Order of two Bloch levels at k = (1, 0) in a centred rectangular lattice with plane group cm

A particle in the infinite continuum has H = −∇² + V, with

V = C₁ + C₂ − 0.3 C₃
C₁ = cos x cos y
C₂ = cos x sin y
C₃ = cos 2y

The coordinates are the phases bᵢ·r of the conventional cell's reciprocal basis, so ∇² = ∂x² + 1.5∂y², with energies in units of ħ²b₁²/2m. Reciprocal vectors G = (h, j) have integer entries with h + j even, and |G|² = h² + 1.5j².

At Bloch vector k = (1, 0), sector A is even under (x, y) → (−x, y). Sector B is odd under (−x, y). Bound their lowest levels, E_A and E_B, and Δ = E_B − E_A.

Bounds are rounded outwards (lower ones down, upper ones up). Percentages and bounds on Δ come from the printed numbers.

Term by term V ≥ −(1×1 + 1×1 + 0.3×1) = −2.3, and subdividing the cell proves V ≥ v = −1.53.

Sector A has symmetrized waves of kinetic energy 1, 1.5, 1.5, …, of which eight are needed.

function | kinetic energy t | mean square
f₁ = cos x | 1 | 1/2
f₂ = cos y | 1.5 | 1/2
f₃ = sin y | 1.5 | 1/2
f₄ = cos 2x cos y | 5.5 | 1/4
f₅ = cos 2x sin y | 5.5 | 1/4
f₆ = cos x cos 2y | 7 | 1/4
f₇ = cos x sin 2y | 7 | 1/4
f₈ = cos 3y | 13.5 | 1/2

C₁f₁ = (1/2) f₂ + (1/2) f₄
C₂f₁ = (1/2) f₃ + (1/2) f₅
C₃f₁ = f₆
Vf₁ = 0.5 f₂ + 0.5 f₃ + 0.5 f₄ + 0.5 f₅ − 0.3 f₆
C₁f₂ = (1/2) f₁ + (1/2) f₆
C₂f₂ = (1/2) f₇
C₃f₂ = (1/2) f₂ + (1/2) f₈
Vf₂ = 0.5 f₁ − 0.15 f₂ + 0.5 f₆ + 0.5 f₇ − 0.15 f₈

So f₁ has energy θ = 1, and squared couplings (after normalization) w₂ = 0.5² = 0.25, w₃ = 0.5² = 0.25, w₄ = 0.5²/2 = 0.125, w₅ = 0.5²/2 = 0.125 and w₆ = 0.3²/2 = 0.045. Orthogonal to f₁ and f₂, H ≥ t + v ≥ 1.5 − 1.53 = −0.03. So E = −0.28 is a lower bound if the Schur complement of H − E on f₁ and f₂ is nonnegative. Each other function lowers that by at most the product of its couplings over t + v − E, which leaves 1/2 × [[a, b], [b, c]], with
a = 1.28 − 0.25/0.25 − 0.25/4.25 − 0.045/5.75 ≥ 0.213
c = 1.63 − 0.25/5.75 − 0.0225/12.25 ≥ 1.584
|b| = |0.5 + 0.075/5.75| ≤ 0.514
As a > 0 and ac ≥ b², E_A ≥ −0.28. From above, f₁ + u f₂ has energy (1 + u + 1.35 u²)/(1 + u²), and u = −0.71 gives E_A ≤ 0.65.

Sector B starts at t = 1, 5.5, 5.5, …, of which nine are needed.

function | t | mean square
g₁ = sin x | 1 | 1/2
g₂ = sin 2x sin y | 5.5 | 1/4
g₃ = sin 2x cos y | 5.5 | 1/4
g₄ = sin x sin 2y | 7 | 1/4
g₅ = sin x cos 2y | 7 | 1/4
g₆ = sin 3x | 9 | 1/2
g₇ = sin 3x sin 2y | 15 | 1/4
g₈ = sin 3x cos 2y | 15 | 1/4
g₉ = sin 2x sin 3y | 17.5 | 1/4

C₁g₁ = (1/2) g₃
C₂g₁ = (1/2) g₂
C₃g₁ = g₅
Vg₁ = 0.5 g₂ + 0.5 g₃ − 0.3 g₅
C₁g₂ = (1/4) g₄ + (1/4) g₇
C₂g₂ = (1/4) g₁ − (1/4) g₅ + (1/4) g₆ − (1/4) g₈
C₃g₂ = −(1/2) g₂ + (1/2) g₉
Vg₂ = 0.25 g₁ + 0.15 g₂ + 0.25 g₄ − 0.25 g₅ + 0.25 g₆ + 0.25 g₇ − 0.25 g₈ − 0.15 g₉

Here θ = 1, and w₂ = 0.5²/2 = 0.125, w₃ = 0.5²/2 = 0.125 and w₅ = 0.3²/2 = 0.045. Keeping g₁ and g₂, with E = 0.924 below 5.5 − 1.53:
a = 0.076 − 0.125/3.046 − 0.045/4.546 ≥ 0.02506
c = 2.363 − 0.0625/4.546 − 0.0625/6.546 − 0.0625/12.546 − 0.01125/15.046 ≥ 2.33397
|b| = |0.25 − 0.0375/4.546| ≤ 0.24176
As a > 0 and ac ≥ b², E_B ≥ 0.924. From above, g₁ + u g₂ has energy (1 + 0.5 u + 2.825 u²)/(1 + 0.5 u²), and u = −0.11 gives E_B ≤ 0.9733.

So far 0.274 ≤ Δ ≤ 1.2533, which already puts A lower. Now let P project on a sector's n functions of least kinetic energy, listed above or not. Ritz's upper bound ignores the rest. Schur's lower bound keeps the couplings to them, but lowers V to −1.53 among them. Aronszajn's lowers W = V + 1.53 ≥ 0 to WP(PWP)⁻¹PW, and also bounds the second level, which Temple's inequality needs.

sector | n | Ritz (upper) | Schur | Aronszajn | Temple | (upper − best lower)/splitting | time
A | 1 | 1.00 | −0.41 | −0.15 | no bound | 230% | 2 ms
A | 3 | 0.493 | 0.419 | 0.425 | 0.168 | 14% | 2 ms
A | 7 | 0.4373 | 0.4359 | 0.4360 | 0.4230 | 0.26% | 2 ms
A | 16 | 0.4361359 | 0.4361289 | 0.4361291 | 0.4359764 | 0.0014% | 2 ms
B | 1 | 1.000 | 0.908 | 0.913 | 0.900 | 17% | 2 ms
B | 3 | 0.946 | 0.934 | 0.934 | 0.932 | 2.4% | 2 ms
B | 8 | 0.936869 | 0.936808 | 0.936809 | 0.936659 | 0.012% | 2 ms
B | 19 | 0.93681425 | 0.93681420 | 0.93681420 | 0.93681396 | 1.0×10⁻⁵% | 3 ms

Hence 0.50067830 ≤ Δ ≤ 0.50068515, and A is lower. Among all the levels at this k (uncertified), E_A is band 1 and E_B is band 2.

First-order perturbation theory gives Δ = 0, missing the splitting. Second order gives 1 − 0.5/0.5 − 0.25/4.5 − 0.045/6 ≈ −0.063056 for A, which is provably too low, by about 99.7% of |Δ|. For B it gives 1 − 0.25/4.5 − 0.045/6 ≈ 0.936944, which is provably too high, by about 0.026% of |Δ|.

Against E_B ≈ 0.93681421 (from a more precise calculation), at n = 8 the Ritz value, 0.93686821, is 0.00005400 too high and the Schur bound, 0.93680882, is 0.00000539 too low. The omitted part of the state has mean kinetic energy 18 and mean potential −0.03 (uncertified), where the bound assumes −1.53. Giving every omitted function the least of their kinetic energies, 17.5, makes the Schur bound 0.93680815, which multiplies its error by 1.1. Using the floor −2.3 instead makes the Schur bound 0.93680563, which multiplies its error by 1.6.